A conformal image of the disc, of degree 8

The region is the image of |z| < 1 under f = z + z³/18 + z⁴/24 − z⁵/30 + z⁶/36 + z⁸/24. Bound the lowest eigenvalue λ of the continuum −∇² with a hard wall.

Bounds are rounded outwards (lower ones down, upper ones up). Gaps and percentages come from the printed bounds.

Here f′ = 1 + z²/6 + z³/6 − z⁴/6 + z⁵/6 + z⁷/3, and 1/6 + 1/6 + 1/6 + 1/6 + 1/3 ≤ 1, so Re f′ > 0 and f is one-to-one. Pulled back to the disc, with z = r exp(iθ), the problem is −∇²ψ = λ|f′|²ψ. The area is π(1 + 1/108 + 1/144 + 1/180 + 1/216 + 1/72) ≤ 1.04028π, so with j = 2.4048255…, Faber–Krahn gives λ ≥ j²/1.04028 ≥ 5.559. The trial state 1 − r² gives λ ≤ 1/(1/6 + 1/2160 + 1/4320 + 1/7560 + 1/12096 + 1/6480) ≤ 5.962. The torsion function solves −∇²w₁ = |f′|² term by term:

source | term of w₁ | ∫source×w₁/π
1 | (1 − r²)/4 | 0.12671
r⁴/36 | (1 − r⁶)/1296 | 0.00059
r⁶/36 | (1 − r⁸)/2304 | 0.00035
r⁸/36 | (1 − r¹⁰)/3600 | 0.00024
r¹⁰/36 | (1 − r¹²)/5184 | 0.00017
r¹⁴/9 | (1 − r¹⁶)/2304 | 0.00040
r⁵/18 × cos θ | (r − r⁷)/864 × cos θ | −8×10⁻⁷
−r⁷/18 × cos θ | −(r − r⁹)/1440 × cos θ | 6×10⁻⁷
−r⁹/18 × cos θ | −(r − r¹¹)/2160 × cos θ | 5×10⁻⁷
r²/3 × cos 2θ | (r² − r⁴)/36 × cos 2θ | 0.00040
−r⁶/18 × cos 2θ | −(r² − r⁸)/1080 × cos 2θ | −0.00003
r⁸/18 × cos 2θ | (r² − r¹⁰)/1728 × cos 2θ | 0.00002
r¹²/9 × cos 2θ | (r² − r¹⁴)/1728 × cos 2θ | 0.00002
r³/3 × cos 3θ | (r³ − r⁵)/48 × cos 3θ | 0.00017
r⁷/18 × cos 3θ | (r³ − r⁹)/1296 × cos 3θ | 0.00001
−r¹¹/9 × cos 3θ | −(r³ − r¹³)/1440 × cos 3θ | −0.00002
−r⁴/3 × cos 4θ | −(r⁴ − r⁶)/60 × cos 4θ | 0.00008
r¹⁰/9 × cos 4θ | (r⁴ − r¹²)/1152 × cos 4θ | −0.00001
r⁵/3 × cos 5θ | (r⁵ − r⁷)/72 × cos 5θ | 0.00007
r⁹/9 × cos 5θ | (r⁵ − r¹¹)/864 × cos 5θ | 0.00001
2r⁷/3 × cos 7θ | (r⁷ − r⁹)/48 × cos 7θ | 0.00010

The last column adds up to m₁ ≤ 0.12929. The disc with the same torsional rigidity πm₁ has a lower level (Kohler-Jobin), so λ ≥ j²/√(8m₁) ≥ 5.6864. Iterate −∇²wₙ₊₁ = |f′|²wₙ exactly, with mₙ = ∫|f′|²wₙ/π and m₀ = area/π. Then wₙ has the energy m₂ₙ₋₁/m₂ₙ, an upper bound, and the variance m₂ₙ₋₂/m₂ₙ − (m₂ₙ₋₁/m₂ₙ)². From below, Payne–Rayner's (∫ψ)² ≥ (4π/λ)∫ψ² gives λ²ⁿ⁺¹ ≥ 4/m₂ₙ, and Temple can use λ₂ ≥ 11.1, twice Faber–Krahn's bound (Krahn–Szegő).

n | m₂ₙ₋₁ | m₂ₙ | variance | Payne–Rayner | Temple | upper | Temple's gap/upper | time so far
1 | 0.1292852 | 0.02162997 | 12.37 | 5.6972 | 3.562 | 5.978 | 40% | 5 ms
2 | 0.003739373 | 0.0006499861 | 0.18 | 5.7257 | 5.719 | 5.7531 | 0.59% | 40 ms
3 | 0.0001130964 | 1.968247×10⁻⁵ | 0.0065 | 5.7316 | 5.7448 | 5.7461 | 0.023% | 0.1 s

The best mixtures of the first two, three and four iterates put λ in [5.730, 5.747], [5.745717, 5.745771] and [5.745766, 5.745768]. Against the last upper bound, Faber–Krahn is 3.3% too low, and Kohler-Jobin 1.0%.